Ground-state bootstrap of two coupled Kerr oscillators

Bosonic modes a and b have, with no cut-off on the number of quanta,
  H = a†²a² + b†²b² − 2(a†b + b†a).
Bound its lowest eigenvalue E₀ on both sides.

Bounds, including derived ones, are rounded outwards (lower ones down, upper ones up). Widths, growth factors and percentages come from the printed numbers.

H conserves a†a + b†b. Means are taken in a ground state, averaged over all phase rotations that fix H, (a, b) → (b, a) and complex conjugation, so they are real. The equations of motion are
  [a, H] = 2a†a² − 2b
  [b, H] = 2b†b² − 2a
No operator lowers the ground energy, so ⟨O†[H, O]⟩ ≥ 0:
  O = a: −2⟨a†²a²⟩ + 2⟨b†a⟩ ≥ 0
  O = a†: 2⟨a†²a²⟩ + 4⟨a†a⟩ − 2⟨b†a⟩ ≥ 0
  O = a†a: 2⟨b†a⟩ ≥ 0
  O = a†b: 2⟨a†²b†a²b⟩ − 2⟨a†b†²ab²⟩ + 2⟨a†b†a²⟩ + 4⟨a†b†ab⟩ − 2⟨b†²ab⟩ − 2⟨b†²b²⟩ + 2⟨b†a⟩ ≥ 0

For a short certificate, H equals −3.44 + Σ v†Gv, where the positive pivots of G's Gaussian elimination show that it is a sum of squares:
  v = (b†b, b†a, a†b, a†a, 1), G = [0.8368, −0.3346, 0.5718, −0.59855, −0.62845; −0.3346, 0.4201, −0.1533, 0.5718, −0.6654; 0.5718, −0.1533, 0.4201, −0.3346, −0.6654; −0.59855, 0.5718, −0.3346, 0.8368, −0.62845; −0.62845, −0.6654, −0.6654, −0.62845, 3.44], pivots ≈ 0.84, 0.29, 0.0096, 0.0047, 0.022
    v†Gv = 0.8368a†²a² + 0.2372(a†²ab + a†b†a²) − 0.1533(a†²b² + b†²a²) − 0.3569a†b†ab + 0.2372(a†b†b² + b†²ab) + 0.8368b†²b² − 2(a†b + b†a) + 3.44
  v = (b², ab, a²), G = [0.1632, −0.2372, 0.1533; −0.2372, 0.3569, −0.2372; 0.1533, −0.2372, 0.1632], pivots ≈ 0.16, 0.012, 0.0022
    v†Gv = 0.1632a†²a² − 0.2372(a†²ab + a†b†a²) + 0.1533(a†²b² + b†²a²) + 0.3569a†b†ab − 0.2372(a†b†b² + b†²ab) + 0.1632b†²b²
So E₀ ≥ −3.44. With squares only, the optimum has ⟨(a†a + b†b − 2)(a†a + b†b − 3)⟩ = −0.092, which no whole number of quanta allows. Imposing the sign of such products, near the mean numbers that diagonalization gives for the Kerr modes and their total, closes 4.5% of its distance from the best upper bound found below.

By themselves, squares O†O with O above degree 2 add nothing, since their leading terms can't cancel. They count in the rows that impose both ⟨O†O⟩ ≥ 0 and ⟨O†[H, O]⟩ ≥ 0, which do not use the products. The table has the least and greatest ⟨H⟩ that the constraints allow, for all O up to a degree, from exactly checked semidefinite duals. The width between them is relative to 1.29, the best upper bound's gain over the best coherent state, whose energy is about −2.

constraints | free moments | lower | upper | width | seconds
squares only | 6 | −3.4106 | none | — | 0.08
squares and such products | 6 | −3.4053 | none | — | 0.1
both, degree 2 | 10 | −3.40 | −0.85 | 2.0 | 0.2
both, degree 3 | 17 | −3.343 | −3.05 | 0.23 | 0.3
both, degree 4 | 25 | −3.29150263 | −3.211 | 0.062 | 0.6
both, degree 5 | 35 | −3.29150263 | −3.29150262 | 7.8×10⁻⁹ | 2

A trial state with 30 oscillator states a mode gives E₀ ≤ −3.29150262. With constraints left out at degree 4, each bound's distance from the opposite end of the best interval, [−3.29150263, −3.29150262], grows by the factor in brackets:

restriction | lower | upper
O above degree 2 only annihilates | −3.40 (×1.1×10⁷) | −0.89 (×30)
O above degree 2 has at most one creation operator | −3.340 (×4.8×10⁶) | −1.08 (×27)
no O above degree 2 mixes modes | −3.351 (×5.9×10⁶) | −1.60 (×21)
⟨O†[H, O]⟩ ≥ 0 only to degree 3, stationarity kept | −3.29150263 (×1.0) | −3.210 (×1.0)
⟨O†O⟩ only to degree 3 | −3.2973 (×5.8×10⁵) | −3.197 (×1.2)

With ⟨H⟩ at most the trial state's energy, the constraints bound other means, beside uncertified values.

mean of | certified at degree 4 | an optimum with squares only
a†a | [1.49999, 1.50001] | 1.34
a†²a² | [1.24407, 1.24408] | 0.90
a†b + b†a | [2.88982, 2.88983] | 2.60
a†b†ab | [1.75592, 1.75593] | 1.41

The best coherent state, rounded to a = 1 and b = 1, gives E₀ ≤ −2.000. On the Fock states |0, 3⟩, |1, 2⟩, |2, 1⟩, |3, 0⟩,
  H = [6, −2√3, 0, 0; −2√3, 2, −4, 0; 0, −4, 2, −2√3; 0, 0, −2√3, 6],
and the vector (0.37, 1, 1, 0.37) gives E₀ ≤ −3.29143. The ratio ⟨a†²a²⟩/⟨a†a⟩² is in [0.5529, 0.5530], so the number distribution is narrower than Poisson's. The covariance of a†a and b†b is negative, in [−0.49412, −0.49404].